Sum-rule bounds on the Van Vleck susceptibility of sulfur trioxide

Sulfur trioxide, SO₃, is trigonal planar, in the yz plane with one bond along z. It has S–O = 1.45 Å. Ĥ is the Coulomb Hamiltonian of 10 electrons (30 more are frozen) in 10 orbitals: 5e′⁴ 1e″⁴ 1a₂′² of Hartree–Fock (RHF) in aug-cc-pVDZ, and the 5 virtual combinations spanning their coupled response to a magnetic field along z. Its rounded integrals define a finite-basis problem, not the continuum one. Energies are in Eh, with totals counted from E(RHF) = −622.023 Eh. The Fock levels are 5e′ −0.612 (100% on O), 1e″ −0.565 (100% on O), 1a₂′ −0.541 (100% on O), v₁ 0.079 (53% on S), v₂ 0.539, v₃ 0.795, v₄ 0.912 and v₅ 1.055. Percentages are uncertified weights of orbitals on sets of like atoms and, below, of vectors in excitations i → a of the RHF determinant (only the largest are listed).

ψ is the lowest of 4936 ¹A₁ states (in C₂v). An excited state n, at ω above it, has strength s = |⟨n|L_z|ψ⟩|², with the electrons' angular momentum taken about the centre of nuclear charge. Bound ξ_zz = ½Σs/ω in atomic units, from the sums m_k = Σsωᵏ, which are expectation values in ψ, and a sharp floor under ω. Bounds are rounded outwards. Widths are taken from the printed bounds; other table entries, intermediate steps and diagnostics use unrounded values.

L_z takes ψ into 4836 excited ¹A₂ states, as 32% 1e″ → v₂, 20% 5e′ → v₅ and 18% 1a₂′ → v₃. The lowest (95% 1a₂′ → v₁) has ω ≥ Δ = 0.278. Both ψ and Δ come from an untimed diagonalization, and are then verified. The sums are m₀ = 22.3941, m₁ = 22.6094, m₂ = 24.7244 and m₃ = 28.5432. Putting every ω at Δ gives Unsöld's ξ_zz ≤ ½m₀/Δ = 11.197/0.278 ≈ 40.3. The mean is a₁ = m₁/m₀ = 1.0096, so by convexity ξ_zz ≥ 11.197/1.0096 ≈ 11.0. With the variance b₁² = m₂/m₀ − a₁² ≈ 0.0847, the worst case is a 2×2 matrix with elements a₁, b₁ and a* that has one level at Δ. That needs a* = 0.278 + 0.0847/(1.0096 − 0.278) ≈ 0.3938, so ξ_zz ≤ 11.197/(1.0096 − 0.0847/0.3938) ≈ 14.1. From m₃ the true element is a₂ ≈ 0.8775, and 11.197/(1.0096 − 0.0847/0.8775) ≈ 12.26 is a lower bound again. In general the sums through m_2k fix k Lanczos steps, and ξ_zz = ½m₀/(a₁ − b₁²/(a₂ − b₂²/…)). As the derivatives of 1/ω alternate in sign, this is too low when cut off after a_k (Gauss), and too high when closed by the a* that puts a pole at Δ (Radau):
k | a_k | b_k | a* | ξ_zz ≥ | ≤ | width/middle
1 | 1.010 | 0.2911 | 0.3938 | 11.0 | 14.1 | 25%
2 | 0.8775 | 0.4253 | 0.6520 | 12.26 | 12.90 | 5.1%
3 | 1.121 | 0.6074 | 1.065 | 12.56 | 12.76 | 1.6%
4 | 2.014 | 0.8359 | 1.014 | 12.640 | 12.699 | 0.47%
5 | 2.502 | 1.070 | 1.048 | 12.656 | 12.675 | 0.15%
6 | 3.066 | 1.246 | 1.047 | 12.6600 | 12.6653 | 0.042%
7 | 3.535 | 1.626 | 1.341 | 12.6608 | 12.6624 | 0.013%

The 7 steps take 140 ms. At k = 2, Gauss puts the rounded strengths 8.72 at 0.645 and 13.67 at 1.242, and Radau 1.45 at 0.278, 13.59 at 0.894 and 7.36 at 1.367. The uncertified spectrum's main lines are 1.89 at 0.356 (95% 5e′ → v₁), 5.67 at 0.797 (93% 1e″ → v₂) and 5.10 at 1.008 (88% 1a₂′ → v₃). Radau's pole at Δ gives 20% of its bound, but the real level only 0.0092% of ξ_zz. The upper side has 37% of the unrounded slack.

For comparison, coupled Hartree–Fock with all electrons and all of aug-cc-pVDZ gives ξ_zz = 20.5 (uncertified).